From DQG towards DQG+T1+T2, one inequality at a time: HPSe with Se–P–H at 165°, (6e, 6o)

The model geometry is Cs, with these bond lengths in Å: P–Se 2.07; P–H 1.45. Angle: H–P–Se 101°. From there the angle Se–P–H is set to 165°. H is the Coulomb Hamiltonian of 6 electrons in the 6 natural orbitals of a ¹A′ CASSCF/cc-pVDZ solution, with 22 inner orbitals (17 a′, 5 a″) kept full. This finite model is defined by its integrals in double precision, and its lower bounds say nothing about the continuum.

Orbitals (Cs labels; main atomic weights):
1 (a′): σ(P–H); P 3p 46%, H 1s 44%
2 (a′): σ(P–Se); Se 4p 48%, P 3p 36%
3 (a″): π(P–Se); Se 4p 61%, P 3p 38%
4 (a″): π*(P–Se); P 3p 59%, Se 4p 39%
5 (a′): σ*(P–Se, P–H); Se 4p 31%, H 1s 26%, P 3s 22%
6 (a′): σ*(P–Se, P–H); P 3p 39%, H 1s 23%, non-valence 16%

The determinant Φ with occupations |222000⟩ lies at −2741.0029 hartree. E is H's lowest singlet eigenvalue, in millihartree (mEh) from there, and −E will be called the correlation energy. Starting from the DQG lower bound, how much does each short violated inequality of type T1 or T2 buy?

Energy bounds are rounded outwards (lower ones down, upper ones up). The gaps and percentages that follow come from the printed numbers.

⟨H⟩ is linear in the one- and two-electron density matrices (the moments), so its minimum under conditions that every state obeys is a lower bound, here certified in interval arithmetic. The minimizing moments are called the optimum. With annihilators a, occupations n = a†a and their total N, ⟨B†B⟩ ≥ 0 for any linear combination B of monomials aa (D), a†a† (Q) or a†a (G). For aaa (T1) or a†aa (T2), the three-electron terms cancel in ⟨B†B + BB†⟩ ≥ 0. The moments are spin-invariant, and obey the sum rules ⟨X(N − 6)⟩ = ⟨XS_z⟩ = 0 for X = 1 or a†a.

Full CI (95 ¹A′ functions) gives a state Ψ with the leading weights |222000⟩ 0.905, |220200⟩ 0.040, |211110⟩ 0.017, |022020⟩ 0.0097, |202020⟩ 0.0069, |022011⟩ 0.0059 and occupations 1.960, 1.953, 1.890, 0.112, 0.067, 0.019. Ψ proves E ≤ −76.101 and is numerically exact, so a lower bound's gap to that is its own slack. DQG gives E ≥ −82.35, a gap of 8.2% of the correlation energy, and DQG+T1+T2 gives E ≥ −76.490 (0.51%, in 0.7 s). Each step below finds a few monomials that expose a violation in the last optimum, imposes the condition on all their combinations (a small block of its matrix), and minimizes again. Progress is given as a share of the way from DQG to DQG+T1+T2. Moments are uncertified, and those of the DQG optimum include the occupations 1.955, 1.945, 1.876, 0.129, 0.073, 0.022.

Step 1. The optimum violates T1 on orbitals 2 [σ(P–Se)], 3 [π(P–Se)], 4 [π*(P–Se)] and 5 [σ*(P–Se, P–H)]. Take B₁ = a₅↑a₃↓a₃↑ and B₂ = a₄↓a₃↑a₂↑ (braces are anticommutators).
rounded mean of | Ψ | DQG
{B₁†, B₁} = n₃↑n₃↓n₅↑ + (1−n₃↑)(1−n₃↓)(1−n₅↑) = 1 − n₃↑ − n₃↓ − n₅↑ + n₃↑n₃↓ + n₃↑n₅↑ + n₃↓n₅↑ | 0.0625 | 0.0573
{B₂†, B₂} = n₂↑n₃↑n₄↓ + (1−n₂↑)(1−n₃↑)(1−n₄↓) | 0.0047 | 0.0011
{B₁†, B₂} = −[n₃↑ + (1−n₃↑)]a†₃↓a†₅↑a₄↓a₂↑ = −a†₃↓a†₅↑a₄↓a₂↑ | −0.0124 | −0.0146
In the last column the cross term's size exceeds the Cauchy–Schwarz limit √(0.0573×0.0011) = 0.0079. For B = B₁ + 3B₂, ⟨B†B + BB†⟩ = 0.0573 + 9×0.0011 − 6×0.0146 = −0.0204, against 0.0304 in Ψ. Then E ≥ −82.26, up by 0.09, and 1.5% of the way.

Step 2. The optimum violates T1 on orbitals 1 [σ(P–H)], 4 [π*(P–Se)] and 5, 6 [σ*(P–Se, P–H)]. Take B₁ = a₆↑a₄↑a₁↑ and B₂ = a₅↑a₄↑a₁↑.
rounded mean of | Ψ | after step 1
{B₁†, B₁} = n₁↑n₄↑n₆↑ + (1−n₁↑)(1−n₄↑)(1−n₆↑) = 1 − n₁↑ − n₄↑ − n₆↑ + n₁↑n₄↑ + n₁↑n₆↑ + n₄↑n₆↑ | 0.0135 | 0.0071
{B₂†, B₂} = n₁↑n₄↑n₅↑ + (1−n₁↑)(1−n₄↑)(1−n₅↑) | 0.0078 | 0.0058
{B₁†, B₂} = [n₁↑n₄↑ − (1−n₁↑)(1−n₄↑)]a†₆↑a₅↑ = −(1 − n₁↑ − n₄↑)a†₆↑a₅↑ | −0.0090 | −0.0085
In the last column the cross term's size exceeds the Cauchy–Schwarz limit √(0.0071×0.0058) = 0.0064. For B = B₁ + B₂, ⟨B†B + BB†⟩ = 0.0071 + 0.0058 − 2×0.0085 = −0.0041, against 0.0033 in Ψ. Then E ≥ −82.18, up by 0.08, and 2.9% of the way.

Step 3. The optimum violates T1 on orbitals 2 [σ(P–Se)], 3 [π(P–Se)] and 4 [π*(P–Se)]. Take B₁ = a₄↑a₂↓a₂↑ and B₂ = a₄↑a₃↓a₃↑.
rounded mean of | Ψ | after step 2
{B₁†, B₁} = n₂↑n₂↓n₄↑ + (1−n₂↑)(1−n₂↓)(1−n₄↑) = 1 − n₂↑ − n₂↓ − n₄↑ + n₂↑n₂↓ + n₂↑n₄↑ + n₂↓n₄↑ | 0.0524 | 0.0555
{B₂†, B₂} = n₃↑n₃↓n₄↑ + (1−n₃↑)(1−n₃↓)(1−n₄↑) | 0.0019 | −0.0007
{B₁†, B₂} = [n₄↑ + (1−n₄↑)]a†₂↑a†₂↓a₃↓a₃↑ = a†₂↑a†₂↓a₃↓a₃↑ | 0.0090 | 0.0112
The last column's −0.0007 for B₂ is already impossible, and the cross term makes it worse. For B = B₁ − 3B₂, ⟨B†B + BB†⟩ = 0.0555 − 9×0.0007 − 6×0.0112 = −0.0180, against 0.0155 in Ψ. Then E ≥ −82.11, up by 0.07, and 4.1% of the way.

Step 4. The optimum violates T2 on orbitals 2 [σ(P–Se)], 3 [π(P–Se)], 4 [π*(P–Se)] and 5 [σ*(P–Se, P–H)]. Take B₁ = a†₄↓a₄↑a₂↑ and B₂ = a†₅↓a₄↑a₃↑.
rounded mean of | Ψ | after step 3
{B₁†, B₁} = n₂↑n₄↑(1−n₄↓) + (1−n₂↑)(1−n₄↑)n₄↓ = n₄↓ + n₂↑n₄↑ − n₂↑n₄↓ − n₄↑n₄↓ | 0.0145 | 0.0152
{B₂†, B₂} = n₃↑n₄↑(1−n₅↓) + (1−n₃↑)(1−n₄↑)n₅↓ | 0.0020 | −0.0009
{B₁†, B₂} = −[n₄↑ + (1−n₄↑)]a†₂↑a†₅↓a₄↓a₃↑ = −a†₂↑a†₅↓a₄↓a₃↑ | −0.0043 | −0.0062
The last column's −0.0009 for B₂ is already impossible, and the cross term makes it worse. For B = B₁ + 2B₂, ⟨B†B + BB†⟩ = 0.0152 − 4×0.0009 − 4×0.0062 = −0.0132, against 0.0053 in Ψ. Then E ≥ −82.05, up by 0.06, and 5.1% of the way.

Step 5. The optimum violates T1 on orbitals 1 [σ(P–H)], 2 [σ(P–Se)], 3 [π(P–Se)], 4 [π*(P–Se)] and 5 [σ*(P–Se, P–H)]. Take B₁ = a₅↑a₃↓a₃↑, B₂ = a₄↑a₃↑a₂↓ and B₃ = a₄↑a₃↑a₁↓.
rounded mean of | Ψ | after step 4
{B₁†, B₁} = n₃↑n₃↓n₅↑ + (1−n₃↑)(1−n₃↓)(1−n₅↑) = 1 − n₃↑ − n₃↓ − n₅↑ + n₃↑n₃↓ + n₃↑n₅↑ + n₃↓n₅↑ | 0.0625 | 0.0613
{B₂†, B₂} = n₂↓n₃↑n₄↑ + (1−n₂↓)(1−n₃↑)(1−n₄↑) | 0.0035 | 0.0048
{B₃†, B₃} = n₁↓n₃↑n₄↑ + (1−n₁↓)(1−n₃↑)(1−n₄↑) | 0.0034 | 0.0012
{B₁†, B₂} = −[n₃↑ + (1−n₃↑)]a†₃↓a†₅↑a₄↑a₂↓ = −a†₃↓a†₅↑a₄↑a₂↓ | −0.0106 | −0.0129
{B₁†, B₃} = −[n₃↑ + (1−n₃↑)]a†₃↓a†₅↑a₄↑a₁↓ = −a†₃↓a†₅↑a₄↑a₁↓ | 0.0062 | 0.0110
{B₂†, B₃} = [n₃↑n₄↑ − (1−n₃↑)(1−n₄↑)]a†₂↓a₁↓ = −(1 − n₃↑ − n₄↑)a†₂↓a₁↓ | −0.0002 | 0.0011
For B = B₁ + 2B₂ − 3B₃, the last column gives ⟨B†B + BB†⟩ = 0.0613 + 4×0.0048 + 9×0.0012 − 4×0.0129 − 6×0.0110 − 12×0.0011 = −0.0395, against 0.0299 in Ψ. Then E ≥ −81.93, up by 0.12, and 7.2% of the way.

Step 6. The optimum violates T1 on orbitals 1 [σ(P–H)], 2 [σ(P–Se)], 3 [π(P–Se)] and 4 [π*(P–Se)]. Take B₁ = a₄↑a₃↑a₂↑ and B₂ = a₄↑a₃↑a₁↑.
rounded mean of | Ψ | after step 5
{B₁†, B₁} = n₂↑n₃↑n₄↑ + (1−n₂↑)(1−n₃↑)(1−n₄↑) = 1 − n₂↑ − n₃↑ − n₄↑ + n₂↑n₃↑ + n₂↑n₄↑ + n₃↑n₄↑ | 0.0006 | 0.0003
{B₂†, B₂} = n₁↑n₃↑n₄↑ + (1−n₁↑)(1−n₃↑)(1−n₄↑) | 0.0025 | −0.0001
{B₁†, B₂} = [n₃↑n₄↑ − (1−n₃↑)(1−n₄↑)]a†₂↑a₁↑ = −(1 − n₃↑ − n₄↑)a†₂↑a₁↑ | 0.0009 | 0.0024
The last column's −0.0001 for B₂ is already impossible, and the cross term makes it worse. For B = B₁ − B₂, ⟨B†B + BB†⟩ = 0.0003 − 0.0001 − 2×0.0024 = −0.0046, against 0.0013 in Ψ. Then E ≥ −81.64, up by 0.29, and 12% of the way.

Step 7. The optimum violates T2 on orbitals 1 [σ(P–H)] and 2 [σ(P–Se)]. Take B₁ = n₁↑a₂↑, B₂ = n₁↓a₂↑ and B₃ = a†₁↓a₂↓a₁↑.
rounded mean of | Ψ | after step 6
{B₁†, B₁} = n₁↑n₂↑ + n₁↑(1−n₂↑) = n₁↑ | 0.9799 | 0.9779
{B₂†, B₂} = n₁↓n₂↑ + n₁↓(1−n₂↑) | 0.9799 | 0.9779
{B₃†, B₃} = n₁↑(1−n₁↓)n₂↓ + (1−n₁↑)n₁↓(1−n₂↓) | 0.0015 | −0.0007
{B₁†, B₂} = n₁↑n₁↓n₂↑ + n₁↑n₁↓(1−n₂↑) = n₁↑n₁↓ | 0.9785 | 0.9768
{B₁†, B₃} = −a†₁↓a₂↓a₁↑a†₁↑a†₂↑a₁↑ = a†₁↓a†₂↑a₂↓a₁↑ | −0.0001 | 0.0018
{B₂†, B₃} = −a†₁↓a†₂↑a₁↓a†₁↓a₂↓a₁↑ = −a†₁↓a†₂↑a₂↓a₁↑ | 0.0001 | −0.0018
The last column's −0.0007 for B₃ is already impossible, and the cross terms make it worse. For B = B₁ − B₂ − B₃, ⟨B†B + BB†⟩ = 0.9779 + 0.9779 − 0.0007 − 2×0.9768 − 2×0.0018 − 2×0.0018 = −0.0057, against 0.0047 in Ψ. Then E ≥ −81.60, up by 0.04, and 13% of the way.

Step 8. The optimum violates T2 on orbitals 1 [σ(P–H)], 3 [π(P–Se)] and 4 [π*(P–Se)]. Take B₁ = a†₁↓a₄↑a₁↑ and B₂ = a†₁↓a₃↑a₁↑.
rounded mean of | Ψ | after step 7
{B₁†, B₁} = n₁↑(1−n₁↓)n₄↑ + (1−n₁↑)n₁↓(1−n₄↑) = n₁↓ − n₁↑n₁↓ + n₁↑n₄↑ − n₁↓n₄↑ | 0.0009 | 0.0010
{B₂†, B₂} = n₁↑(1−n₁↓)n₃↑ + (1−n₁↑)n₁↓(1−n₃↑) | 0.0011 | −0.0002
{B₁†, B₂} = [n₁↑(1−n₁↓) − (1−n₁↑)n₁↓]a†₄↑a₃↑ = (n₁↑ − n₁↓)a†₄↑a₃↑ | 0.0000 | −0.0012
The last column's −0.0002 for B₂ is already impossible, and the cross term makes it worse. For B = B₁ + B₂, ⟨B†B + BB†⟩ = 0.0010 − 0.0002 − 2×0.0012 = −0.0016, against 0.0020 in Ψ. Then E ≥ −81.59, up by 0.01, and 13% of the way.

Some later steps, taken in the same way:
step | type | the block's lowest eigenvalue | E ≥ | of the way | gap over −E
10 | T2 | −0.0011 | −81.47 | 15% | 7.1%
15 | T2 | −0.00084 | −81.36 | 17% | 6.9%
20 | T2 | −0.00064 | −81.09 | 22% | 6.6%
30 | T1 | −0.00023 | −80.90 | 25% | 6.3%
40 | T1 | −0.00044 | −80.78 | 27% | 6.1%

At step 10, withdrawing the block of step 1, 2, 3, 4, 5, 6, 7 or 8 would cost under 0.01, 0.06, 0.05, 0.02, under 0.01, 0.24, 0.01 or 0.04 mEh. After step 40, the whole matrices still have an eigenvalue of −0.0046 in T1 and −0.0071 in T2.